Is there a gap in a qutrit chain with the moves 01 ↔ 10, 02 ↔ 11 and 21 ↔ 22?

Each site of an infinite chain has the states |0⟩, |1⟩, |2⟩, and H = Σhᵢ, where hᵢ acts on 2 consecutive sites as 2P₁ + 2P₂ + P₃ + P₄, with orthogonal projectors on
P₁: 3|01⟩ − |10⟩
P₂: |02⟩ − 2|11⟩
P₃: |21⟩ − |22⟩
P₄: the span of |12⟩, |20⟩
Bound Δ, the infimum of the positive spectrum over all finite defects and domain walls between zero-energy states.

All bounds are rounded outwards (lower ones down, upper ones up). The percentage width comes from the printed bounds, as does the percentage after “at least”, which is rounded down.

Up to period 3, the repeating pattern on which no term acts is 0.

Upper bounds. H maps a finite defect in such patterns only to other shapes and positions of it, and any positive level among these is at least Δ (z is the Bloch phase per step, tried at ±1). A search of hundreds of defects for low levels gave these examples:
- …000 1 000… only hops, in steps of 1. On it 5H = 10 − 3z − 3z⁻¹. At z = 1 this is 4/5.
- …000 110001 000… reaches more than 1000 shapes. Keeping 3, 10, 40, 200, 1000 of them, always adding the narrowest neighbour (widths up to 6, 6, 6, 6, 7), and minimizing ⟨H²⟩/⟨H⟩, which ignores zero modes, gives Δ ≤ 2.97, 0.723, 0.5829, 0.5818, 0.5816, the last at z = 1.

On 3 sites, h₁+h₂ splits the strings on which it acts into connected classes:
001 010 100: [[9,−3,0], [−3,10,−3], [0,−3,1]]/5, eigenvalues 0, 7/5, 13/5
002 011 020 101 110: [[2,−4,0,0,0], [−4,17,0,−3,0], [0,0,7,0,−4], [0,−3,0,10,−3], [0,0,−4,−3,9]]/5, characteristic polynomial 625x⁵ − 5625x⁴ + 17525x³ − 22375x² + 10586x − 1296, eigenvalues 0.185, 0.657, 1.68, 2.66, …
012 021 022 102 111 112: [[28,0,0,−6,0,0], [0,9,−5,0,−8,0], [0,−5,9,0,0,−8], [−6,0,0,6,−8,0], [0,−8,0,−8,32,0], [0,0,−8,0,0,26]]/10, characteristic polynomial 125x⁶ − 1375x⁵ + 5570x⁴ − 10015x³ + 7517x² − 1838x + 88, eigenvalues 0.0626, 0.328, 1.09, 2.90, …
120: 2
121 122: [[3,−1], [−1,3]]/2, eigenvalues 1, 2
200: 1
201 210 220: [[28,−6,0], [−6,7,−5], [0,−5,15]]/10, characteristic polynomial 10x³ − 50x² + 66x − 17, eigenvalues 0.339, 1.69, 2.97
202 211 212 221 222: [[14,−8,0,0,0], [−8,21,0,−5,0], [0,0,15,0,−5], [0,−5,0,10,−5], [0,0,−5,−5,10]]/10, characteristic polynomial 40x⁵ − 280x⁴ + 712x³ − 808x² + 397x − 63, eigenvalues 0.294, 0.823, 1.26, 1.89, …

A short certificate, checked exactly, is M = 0.28{h₁,h₂} + 0.47{h₂,h₃} + 0.25{h₃,h₄} + 0.45{h₁,h₃} + 0.55{h₂,h₄} + {h₁,h₄} + ΣᵢΣ_P aᵢ(P) g(P) Pᵢ ≥ 0, where h = Σg(P) P:
projector | g | a₁, a₂, a₃, a₄ | g − Σa
P₁ | 2 | 0.05, 0.75, 0.65, 0.12 | 0.43
P₂ | 2 | 0.18, 0.43, 0.63, 0.33 | 0.43
P₃ | 1 | 0.2, 0.33, 0.15, −0.11 | 0.43
P₄ | 1 | 0.01, 0.25, 0.3, 0.01 | 0.43
The anticommutators have total weight 1 at each distance up to 3, as in H², and farther terms commute and have products ≥ 0. So the translates of M add up to at most H² − 0.43H, and Δ ≥ 0.43.

Lower bounds. Let εₘ be the least nonzero level of m consecutive terms with open ends. Terms more than 1 apart commute, so their products are ≥ 0, and ‖h‖ ≤ 2. Squaring the block and adding its translates, as Knabe did, then gives Δ ≥ (mεₘ − 2)/(m − 1), which no length below makes positive. More flexibly, a semidefinite program makes Σᵢⱼhᵢhⱼ/(m − |i − j|) − γΣhᵢ/m + Y⊗1 − 1⊗Y ≥ 0 on the block, where Y acts on the excited states of m − 1 terms, within each class of strings that they connect. Over all translates Y cancels and only distant products are missing, so H² ≥ γH and Δ ≥ γ.
m | largest matrix | εₘ ≥ | in the class of | unknowns in Y | γ | seconds
2 | 6 | 0.0626 | 012 | 5 | fails (≈ −1.0) | 0.03
3 | 31 | 0.1709 | 0012 | 65 | 0.456 | 0.1
4 | 115 | 0.1900 | 00012 | 716 | 0.561 | 0.8
5 | 378 | 0.1931 | 000012 | 8944 | 0.5776 | 155

What mattered at m = 4. Each version of that inequality is limited by a worst block state (uncertified), whose products at distance 0, 1, … add up to about the best γ, in units of its energy. With Y = 0 it has ≈0, 1, 51, 48% of its energy on successive terms, whereas Y forces equal shares.
version | % of its energy in the leading parts of h | products by distance | γ
Y = 0 | P₁: 54, P₂: 46, the rest: <1 | 2.000, −2.446, 0.065, 0.001 | none
no products beyond distance 1 | P₄: 37, P₂: 27, P₃: 19, P₁: 17 | 1.4375, −1.3795 | 0.0580
full | P₄: 35, P₂: 28, P₃: 22, P₁: 15 | 1.425, −1.245, 0.345, 0.037 | 0.561

So 0.5776 ≤ Δ ≤ 0.5816, a width of 0.69% of the upper bound. The level ε₅ ≤ 0.1932, with ≈0, <1, 2, 51, 47% of its energy on successive terms, lies at least 66% below Δ: the ends put it inside the bulk gap.